Freezing one spin at a time: a lower bound for a 13-site piece of the square lattice in the Hubbard model

The sites, with one orbital each, lie on a square grid:

 1   2   3
 4   5   6   7   8
             9  10  11
                12  13

The 16 nearest-neighbour bonds are 1–2–3, 4–5–6–7–8, 9–10–11, 12–13, 1–4, 2–5, 3–6, 7–9, 8–10, 10–12 and 11–13. The Hamiltonian is H = −Σ tᵢⱼhᵢⱼ + U Σ nᵢ↑nᵢ↓, where hᵢⱼ = Σσ (c†ᵢσ cⱼσ + h.c.) hops along a bond. The hopping tᵢⱼ is 0.3 on the diagonals 1–5, 2–4, 2–6, 3–5, 3–7, 6–9, 7–10, 8–9, 8–11, 9–12, 10–13 and 11–12, and 1 on the other bonds, with U = 3.

We bound E₀, the lowest energy of this finite lattice model with 12 electrons, from below using only 13×13 matrices.

Bounds are rounded outwards (lower ones down, upper ones up), unless marked “about”. Gaps and percentages come from the printed numbers.

The one-electron levels are −3.167, −2.769, −1.660, −0.875, −0.063, 0.038, 0.358, 0.592, 0.899, 1.074, 1.553, 1.955 and 2.064, so 12 free electrons close a shell below a gap of 0.320. Minimizing the one-body part and the interaction separately gives about −16.99. From above, the best determinant found, which breaks spin symmetry with |n↑ − n↓| up to 0.69, gives −9.602 and a matrix-product state of bond dimension 200 gives E₀ ≤ −10.727, a correlation energy of 1.125.

Every multiplet has a state with six electrons of each spin. Write H = H↑ + H↓, where H↑ has the up spins' one-body terms and half of the interaction. The down electrons don't move in H↑ (a Falicov–Kimball model), so its minimum is found by freezing them on six sites, raising those by 1.5, and filling the lowest six levels. H↓ has the same minimum. There are 1,716 patterns, and all were bounded in interval arithmetic in 0.06 s. These are the lowest eight and the highest two. A bond is cut if just one of its ends holds a frozen electron.

frozen on | equivalent patterns | nearest-neighbour bonds cut | moving electrons there | energy ≥
{2, 4, 8, 9, 11, 12} | 1 | 13 | 1.06 | −5.8935
{1, 3, 5, 9, 10, 13} | 1 | 13 | 1.14 | −5.8908
{1, 3, 5, 7, 11, 12} | 1 | 14 | 1.16 | −5.8827
{1, 5, 7, 10, 11, 12} | 1 | 12 | 1.22 | −5.8637
{4, 6, 8, 9, 11, 12} | 1 | 13 | 1.08 | −5.8622
{1, 3, 5, 10, 11, 12} | 1 | 11 | 1.19 | −5.8600
{1, 3, 5, 7, 10, 13} | 1 | 16 | 1.24 | −5.8547
{2, 6, 8, 9, 11, 12} | 1 | 14 | 1.10 | −5.8544
{1, 2, 3, 8, 12, 13} | 1 | 7 | 1.69 | −5.0322
{1, 2, 3, 8, 10, 11} | 1 | 7 | 1.74 | −5.0303

With {2, 4, 8, 9, 11, 12} frozen, the filled levels are −2.728, −2.171, −1.185, −0.461, 0.277 and 0.374, and the next is 1.273. Before rounding, the filled levels add up to the table's first energy, so E₀ ≥ 2×(−5.8935) = −11.7870. That closes 83% of the distance from −16.99 to the upper bound and leaves 94% of the correlation energy.

Nothing yet makes the frozen and the moving electrons share one density, as the two spins do at Sᶻ = 0 in any multiplet. Adding Σ wᵢ(nᵢ↑ − nᵢ↓) to H↑ and subtracting it from H↓ leaves H unchanged, and keeps the halves mirror images. A moving electron now pays wᵢ and a frozen one −wᵢ. The table gives densities per spin and site for the pattern above, each rounded on its own, and tuned values of w, with w₁ = 0.

site | frozen | moving | trial state | w
1 | 0 | 0.76 | 0.47 | 0
2 | 1 | 0.23 | 0.48 | 0.03
3 | 0 | 0.80 | 0.49 | 0.05
4 | 1 | 0.20 | 0.49 | 0.03
5 | 0 | 0.74 | 0.47 | 0
6 | 0 | 0.46 | 0.45 | 0.05
7 | 0 | 0.69 | 0.41 | 0.02
8 | 1 | 0.16 | 0.49 | 0.01
9 | 1 | 0.16 | 0.47 | −0.02
10 | 0 | 0.70 | 0.38 | −0.02
11 | 1 | 0.16 | 0.48 | −0.02
12 | 1 | 0.16 | 0.48 | −0.04
13 | 0 | 0.79 | 0.43 | −0.02

lowest patterns now | bonds cut | filled levels' sum ≥ | Σw over the pattern | energy ≥
{2, 4, 6, 8, 10, 13} | 14 | −5.7606 | 0.08 | −5.8406
{2, 4, 6, 7, 10, 13} | 15 | −5.7491 | 0.09 | −5.8391
{1, 3, 5, 7, 10, 13} | 16 | −5.8086 | 0.03 | −5.8386
{1, 3, 5, 7, 11, 12} | 14 | −5.8264 | 0.01 | −5.8364
{1, 3, 5, 9, 10, 13} | 13 | −5.8461 | −0.01 | −5.8361
{2, 4, 8, 9, 11, 12} | 13 | −5.8451 | −0.01 | −5.8351

So E₀ ≥ 2×(−5.8406) = −11.6812, and the gap shrinks by 10%, to 85% of the correlation energy. For other U and electron numbers N the same steps give:

U | N | a lowest pattern at w = 0 | bonds cut | E₀ ≥ | with tuned w | E₀ ≤ (determinant)
−4 | 12 | {1, 3, 5, 7, 10, 13} | 16 | −33.589 | −33.460 | −31.014
0.5 | 12 | {1, 3, 5, 7, 10, 13} | 16 | −15.832 | −15.719 | −15.588
2 | 12 | {1, 3, 5, 7, 10, 13} | 16 | −13.089 | −12.981 | −11.600
4 | 12 | {2, 4, 8, 9, 11, 12} | 13 | −10.821 | −10.645 | −8.154
8 | 12 | {2, 4, 8, 9, 11, 12} | 13 | −8.295 | −8.013 | −5.091
16 | 12 | {1, 3, 8, 9, 11, 12} | 12 | −6.123 | −5.865 | −3.293
3 | 6 | {1, 3, 4} | 4 | −14.133 | −13.738 | −13.044
3 | 8 | {2, 5, 9, 11} | 8 | −14.741 | −14.388 | −13.187
3 | 10 | {5, 8, 9, 11, 12} | 11 | −13.730 | −13.425 | −11.643
3 | 14 | {1, 3, 5, 6, 7, 10, 13} | 13 | −8.597 | −8.093 | −5.916
3 | 16 | {1, 2, 3, 4, 5, 6, 7, 10} | 6 | −3.212 | −2.683 | −0.652
3 | 18 | {1, 2, 5, 6, 7, 9, 10, 12, 13} | 8 | 3.052 | 3.647 | 5.076